Hydrogen in a spherical cavity: hypervirial bounds

In atomic units, H = −½∇² − 1/r acts in the 3D continuum region r < 1.5, with ψ = 0 at r = 1.5. Use moments of the density to locate E, the lowest level with ℓ = 1, and its force on the wall at r = R = 1.5, meaning −∂E/∂R at fixed potential. Levels are counted within that sector.

Bounds, including intermediate ones, are rounded outwards (lower ones down, upper ones up), and the e at which the search starts is rounded down. Gaps come from the printed numbers.

With r = 1.5x and e = 4.5E, u = r × (radial function) obeys −u″ + Qu = eu, where Q = 2/x² − 3/x. Let ∫u² dx = 1 and w = u′(1)². For g(0) = 0, the commutator with g∂ + ∂g gives ⟨Dg⟩ = g(1)w, where Dg = ½g‴ + 2(e − Q)g′ − Q′g. So
  g = x: w = 2e + 3⟨1/x⟩
  g = x²: w = 4e⟨x⟩ − 4⟨1/x⟩ + 9
  g = x³: w = 6e⟨x²⟩ − 5 + 15⟨x⟩
  g = x⁴: w = 8e⟨x³⟩ + 21⟨x²⟩
  g = x⁵: w = 10e⟨x⁴⟩ + 14⟨x²⟩ + 27⟨x³⟩
  g = x⁶: w = 12e⟨x⁵⟩ + 40⟨x³⟩ + 33⟨x⁴⟩
  g = x⁷: w = 14e⟨x⁶⟩ + 81⟨x⁴⟩ + 39⟨x⁵⟩
  g = x⁸: w = 16e⟨x⁷⟩ + 140⟨x⁵⟩ + 45⟨x⁶⟩
If Dg > 0 inside and g(1) ≤ 0, the two sides have opposite signs, so no level has that e. Dg is linear in e, so checking two energies excludes all between. The windows below are placed knowing the levels, from local-energy bounds.

Removing the wall at r = 1.5 lowers every level, to the Coulomb level n = 1 + 1 = 2, so E ≥ −1²/(2·2²) = −0.1250. The search therefore starts at e = −1.

g = x − 3x² + 2x³ has g(1) = 0 and
  x·Dg = e(2x − 12x² + 12x³) + 15 − 37x + 30x².
At e = −1 that is 15 − 39x + 42x² − 12x³, whose coefficients of x^j(1 − x)^(3 − j) are 15, 6, 9, 6.
At e = 6 that is 15 − 25x − 42x² + 72x³, which stays above 0.41 on 0 < x < 1, coming closest near x = 0.59.
This excludes −1 ≤ e ≤ 6.

g = 2x + x² − 11x³ + 8x⁴ has g(1) = 0 and
  x·Dg = e(4x + 4x² − 66x³ + 64x⁴) + 2 + 64x − 165x² + 168x³.
At e = 6 that is 2 + 88x − 141x² − 228x³ + 384x⁴, which stays above 1.9 on 0 < x < 1, coming closest near x = 0.
At e = 8 that is 2 + 96x − 133x² − 360x³ + 512x⁴, which stays above 0.24 on 0 < x < 1, coming closest near x = 0.61.
This excludes 6 ≤ e ≤ 8.

g = 2x − 6x² + 47x³ − 126x⁴ + 122x⁵ − 39x⁶ has g(1) = 0 and
  x·Dg = e(4x − 24x² + 282x³ − 1008x⁴ + 1220x⁵ − 468x⁶) + 30 − 289x + 705x² − 938x³ + 1734x⁴ − 1287x⁵.
At e = 8 that is 30 − 257x + 513x² + 1318x³ − 6330x⁴ + 8473x⁵ − 3744x⁶, which stays above 1 on 0 < x < 1, coming closest near x = 0.26.
At e = 11 that is 30 − 245x + 441x² + 2164x³ − 9354x⁴ + 12133x⁵ − 5148x⁶, which stays above 0.18 on 0 < x < 1, coming closest near x = 0.60.
This excludes 8 ≤ e ≤ 11.

g = x − 27x³ − 123x⁴ + 864x⁵ − 1582x⁶ + 1192x⁷ − 325x⁸ has g(1) = 0 and
  x·Dg = e(2x − 162x³ − 984x⁴ + 8640x⁵ − 18984x⁶ + 16688x⁷ − 5200x⁸) + 3 + 135x − 405x² + 9513x³ − 39952x⁴ + 44346x⁵ + 988x⁶ − 14625x⁷.
At e = 24 that is 3 + 183x − 405x² + 5625x³ − 63568x⁴ + 251706x⁵ − 454628x⁶ + 385887x⁷ − 124800x⁸, which stays above 1.7 on 0 < x < 1, coming closest near x = 0.71.
At e = 32 that is 3 + 199x − 405x² + 4329x³ − 71440x⁴ + 320826x⁵ − 606500x⁶ + 519391x⁷ − 166400x⁸, which stays above 1.9 on 0 < x < 1, coming closest near x = 0.79.
This excludes 24 ≤ e ≤ 32.

Local-energy bounds show that the lowest level is the only one between e = 11 and 24, with the next Δ ≈ 38.0 higher. For each degree of g, linear programs extend chains of excluded windows inwards from those two values until the steps become small, each aimed part of the way to the known level and checked exactly. On what is left, any g with g(1) = 1 puts w between the extremes of Dg.
degree | new windows | e ≥ | e ≤ | gap/Δ | w ≥ | w ≤ | seconds
4 | 0 | 11 | 24 | 0.34 | 27 | 55 | 0.06
6 | 2 | 11 | 24 | 0.34 | 28 | 55 | 0.1
8 | 14 | 14.27 | 15.06 | 0.021 | 34.3 | 35.9 | 0.4
10 | 16 | 14.517 | 14.557 | 0.0011 | 34.791 | 34.870 | 0.5
12 | 22 | 14.5393 | 14.5406 | 3.4e-5 | 34.8349 | 34.8374 | 0.8
The best of these give 3.23095 ≤ E ≤ 3.23125, and the force w/(2R³) = w/6.75 lies between 5.16072 and 5.16110.

The eigenfunction has e ≈ 14.54, ⟨1/x⟩ ≈ 1.919, ⟨x⟩ ≈ 0.5762 and ⟨x²⟩ ≈ 0.3576 (uncertified), so the first relation reads w ≈ 29.08 + 5.76 ≈ 34.8.